The critical coupling of a finite-range well in three dimensions

(a) A particle in three dimensions has H = p² − λv, with ħ = 1, v = r² for r < 1 and v = 0 beyond. Enclose the coupling λ₁ above which it has a negative level with angular momentum ℓ = 2.
(b) As in (a), with ℓ = 3.

Bounds are rounded outwards (lower ones down, upper ones up), and β is rounded up. Gaps and percentages come from the rounded numbers as printed.

(a) Writing ψ = r²Yf(r), with Y a spherical harmonic, makes f a radial function in 7 dimensions, with ∇²f = f″ + 6f′/r and weight r⁶. At zero energy f ∝ 1/r⁵ outside, so f′(1) = −5f(1). Let G invert f ↦ −∇²f; here Grⁿ = ((n + 7)/5 − rⁿ⁺²)/((n + 2)(n + 7)). Then 1/λ₁ is the top eigenvalue of the positive Birman–Schwinger operator K = Gv. The trace of K is (Gv)(0) = 1/20, so λ₁ ≥ 20.

For f > 0 and g = Kf, −∇²g = vf, so Barta's inequality and the Rayleigh quotient of g give inf f/g ≤ λ₁ ≤ ∫vfg/∫vg². Integrals use ∫rⁿ = 1/(n + 7) with the weight.

With f = 1, vf = r² and g = (1/180)h, where h = 9 − 5r⁴.
  (9 − 5r⁴)(f/g − 20) = 100r⁴ ≥ 0
  ∫vfh = 1 − 5/13 = 8/13
  ∫vh² = 9 − 90/13 + 25/17 = 784/221
So λ₁ ≥ 20 and λ₁ ≤ 180·(8/13)/(784/221) = 1530/49 < 31.225.

With f = 9 − 5r⁴, vf = 9r² − 5r⁶ and g = (1/520)h, where h = 169 − 130r⁴ + 25r⁸.
  (13 − 5r⁴)²(f/g − 138/5) = 78/5 + 988r⁴ − 690r⁸ = r⁴(1 − r²)(690 + 690r²) + 298r⁴ + 78/5 ≥ 0
  ∫vfh = 169 − 155 + 875/17 − 125/21 = 21248/357
  ∫vh² = 28561/9 − 3380 + 25350/17 − 6500/21 + 25 = 1071104/1071
So λ₁ ≥ 138/5 = 27.6 and λ₁ ≤ 520·(21248/357)/(1071104/1071) = 16185/523 < 30.947.

By the trace, K's other eigenvalues are at most 1/20 − 523/16185 ≤ 0.018 = β. This f has ∫vf² = 9 − 90/13 + 25/17 = 784/221, and Temple's inequality for K gives λ₁ ≥ (∫vfg − β∫vf²)/(∫vg² − β∫vfg) = (2656/23205 − 0.018·(784/221))/(16736/4524975 − 0.018·(2656/23205)) > 30.886.

So 30.886 ≤ λ₁ ≤ 30.947, a gap of 0.20% of λ₁ itself. Numerically (uncertified) λ₁ ≈ 30.9333. On the same scale the lower bounds 20.000, 20.000, 27.600 and 30.886 miss it by 35%, 35%, 11% and 0.15%, and the upper bounds 31.225 and 30.947 by 0.94% and 0.044%.

(b) Writing ψ = r³Yf(r), with Y a spherical harmonic, makes f a radial function in 9 dimensions, with ∇²f = f″ + 8f′/r and weight r⁸. At zero energy f ∝ 1/r⁷ outside, so f′(1) = −7f(1). Let G invert f ↦ −∇²f; here Grⁿ = ((n + 9)/7 − rⁿ⁺²)/((n + 2)(n + 9)). The trace of K is (Gv)(0) = 1/28, so λ₁ ≥ 28.

Integrals use ∫rⁿ = 1/(n + 9) with the weight.

With f = 1, vf = r² and g = (1/308)h, where h = 11 − 7r⁴.
  (11 − 7r⁴)(f/g − 28) = 196r⁴ ≥ 0
  ∫vfh = 1 − 7/15 = 8/15
  ∫vh² = 11 − 154/15 + 49/19 = 944/285
So λ₁ ≥ 28 and λ₁ ≤ 308·(8/15)/(944/285) = 2926/59 < 49.6.

By the trace, K's other eigenvalues are at most 1/28 − 59/2926 ≤ 0.016 = β. This f has ∫vf² = 1/11, and Temple's inequality for K gives λ₁ ≥ (∫vfg − β∫vf²)/(∫vg² − β∫vfg) = (2/1155 − 0.016·(1/11))/(59/1689765 − 0.016·(2/1155)) = 58520/1523 > 38.4.

So 38.4 ≤ λ₁ ≤ 49.6, a gap of 23% of λ₁ itself. Numerically (uncertified) λ₁ ≈ 48.75. On the same scale the lower bounds 28.0, 28.0 and 38.4 miss it by 43%, 43% and 21%, and the upper by 1.7%.